Eight spin-polarized electrons on Haldane's sphere at 2l = 12 with Coulomb repulsion in the n = 1 level

N = 8 spin-polarized electrons share the 13 orbitals of one Landau level on a sphere, a finite shell with l = 6. That is the value 2l = (3/2) N of the conjugate Laughlin ν = 2/3 state. With n_m the number of pairs of angular momentum 2l − m (m odd), and Haldane's pseudopotentials V_m as coefficients,
H = 0.5194 n₁ + 0.4209 n₃ + 0.3243 n₅ + 0.2848 n₇ + 0.2649 n₉ + 0.2555 n₁₁.
These are the rounded values for 1/r (in units of e²/εℓ) in the n = 1 Landau level, with r the chord in magnetic lengths ℓ and radius √5. There is no neutralizing background. Bound the ground-state energy E.

Bounds are rounded outwards (lower ones down, upper ones up), and the certificate's constant down. Gaps come from the printed numbers.

The 6 numbers n_m ≥ 0 sum to 28. Spread evenly over the pair states they give 10.971, the mean energy of all 1,287 states. The occupations 1110000111110 of the L_z orbitals give E ≤ 10.722. An unrestricted determinant (0.1 s) gives E ≤ 10.697. The best vector in 73 occupation states (10 ms) gives E ≤ 10.616. Gaps to the best upper bound are given as shares of the 0.355 gained below that mean.

Minimizing ⟨H⟩ over mean n_m, under conditions that every state obeys, bounds E from below. The rank-k density multipole has the square G_k = 8 + 2 Σ R_k(m) n_m ≥ 0, where the 6j symbol in R_k(m) = 13(−1)^m{6 6 12−m; 6 6 k} makes it a polynomial in x = (12 − m)(13 − m)/84 − 1: R₁ = x, R₂ = (84 x² + x − 28)/55. The five holes form h_m = n_m − (3/13) w_m ≥ 0 pairs in a channel of w_m states, so n₁ ≥ 69/13, n₃ ≥ 57/13, n₅ ≥ 45/13 and so on.
With G₁ alone, the minimum 10.230 has n₁ = 112/19 and n₅ = 420/19, where R₁ ≈ 0.571, −0.333 and G₁ = 0. Dually, with rounded multipliers, every V_m ≥ 0.3961 + 0.2156 R₁, and Σ R_k n_m ≥ −4, so E ≥ 28·0.3961 − 4·0.2156 ≥ 10.228.
With G₁ and G₂ alone, the minimum 10.397 has n₁ ≈ 7.60, n₅ ≈ 18.01 and n₁₁ ≈ 2.39, where R₂ ≈ 0, −0.345, 0.929 and G₁ = G₂ = 0. Dually, again with rounded multipliers, every V_m ≥ 0.4061 + 0.1981 R₁ + 0.0460 R₂, so E ≥ 28·0.4061 − 4·0.2441 ≥ 10.394.
With G₁, …, G₅ alone, the minimum 10.487 has n₁ ≈ 6.99, n₃ ≈ 3.57, n₅ ≈ 10.53, n₇ ≈ 5.57 and n₉ = 35/26, where R₅ ≈ −0.370, 0.263, −0.377, 0.211, 0.325 and G₁ = G₂ = G₄ = G₅ = 0.
With G₁, …, G₁₀ alone, the minimum 10.492 has n₁ ≈ 6.90, n₃ ≈ 3.76, n₅ ≈ 10.71, n₇ ≈ 4.90 and n₉ ≈ 1.74, where R₁₀ ≈ −0.001, −0.039, −0.276, −0.334, 0.429 and G₁ = G₂ = G₅ = G₁₀ = 0.
Each row gives the bound, and the multipole that its minimum violates most, both from unrounded n_m.
conditions | E ≥ | gap | worst multipole | time
G_k, k ≤ 1 | 10.230 | 109% | G₅ = −13 | <1 ms
G_k, k ≤ 2 | 10.397 | 62% | G₅ = −14 | <1 ms
G_k, k ≤ 3 | 10.397 | 62% | G₅ = −14 | <1 ms
G_k, k ≤ 4 | 10.397 | 62% | G₅ = −14 | <1 ms
G_k, k ≤ 5 | 10.487 | 36% | G₁₀ = −0.67 | <1 ms
G_k, k ≤ 6 | 10.487 | 36% | G₁₀ = −0.67 | <1 ms
G_k, k ≤ 8 | 10.487 | 36% | G₁₀ = −0.67 | <1 ms
G_k, k ≤ 10 | 10.492 | 35% | all ≥ 0 | <1 ms
all G_k, holes | 10.520 | 27% | all ≥ 0 | 1 ms
Onsager's choice, subtracting the potential's own multipole expansion, gives 9.861 (gap 213%).

A rounded certificate for the full linear program subtracts
0.1036 G₁ + 0.0108 G₂ + 0.0126 G₅ + 0.0111 h₉ + 0.0436 h₁₁
from H, leaving the constant −0.96789 and pair energies ≥ 0.41028. So E ≥ 28·0.41028 − 0.96789 ≥ 10.519. The best trial state's excess of 0.097 over that sits, by unrounded values, in G₅ (33%), G₂ (27%), G₁ (16%), h₉ (13%) and h₁₁ (10%), with the other 1% in smaller terms. The unrounded certificate, which isn't printed, proves the stronger 10.520.

For cubic O, O†O + OO† has no three-body part, so it constrains the n_m too. Its positivity for O = a†a†a† (T1: 13 blocks up to 2×2, 20 ms) gives 10.538 (gap 22%). Adding O = a†a†a (T2: 17 blocks up to 6×6, 50 ms) gives 10.570 (gap 13%). In all, 10.570 ≤ E ≤ 10.616, with the lower bound from the run with T2, whose own certificate isn't printed.

The mean n_m at each optimum, and the structure factor from all the unrounded n_m (uncertified):
m | x | spread evenly | linear program | + T1, T2 | best trial
1 | 0.57 | 8.26 | 6.44 | 6.57 | 6.79
3 | 0.07 | 6.82 | 5.02 | 5.78 | 6.06
5 | −0.33 | 5.38 | 10.24 | 8.52 | 7.74
7 | −0.64 | 3.95 | 3.99 | 4.11 | 3.76
9 | −0.86 | 2.51 | 1.62 | 2.28 | 2.74
11 | −0.98 | 1.08 | 0.69 | 0.75 | 0.91
G_k/8 for k = 1, …, 12, linear program: 0, 0, 1.30, 0.49, 0, 0.73, 0.98, 0.50, 0.04, 0.03, 0.35, 0.57.
+ T1, T2: 0.00, 0.17, 1.04, 0.50, 0.25, 0.60, 0.81, 0.45, 0.16, 0.20, 0.31, 0.50.
Best trial: 0.02, 0.30, 0.83, 0.55, 0.32, 0.51, 0.78, 0.42, 0.19, 0.31, 0.34, 0.43.

Adding ⟨H⟩ ≤ 10.616 and extremizing each quantity proves that every ground state has 5.60 ≤ ⟨n₁⟩ ≤ 7.72, 4.54 ≤ ⟨n₃⟩ ≤ 8.41, 5.36 ≤ ⟨G₃⟩ ≤ 8.42 and G₁ ≤ 0.504. As L(L + 1) = 42 G₁, its angular momentum is L ≤ 4, out of a possible 20.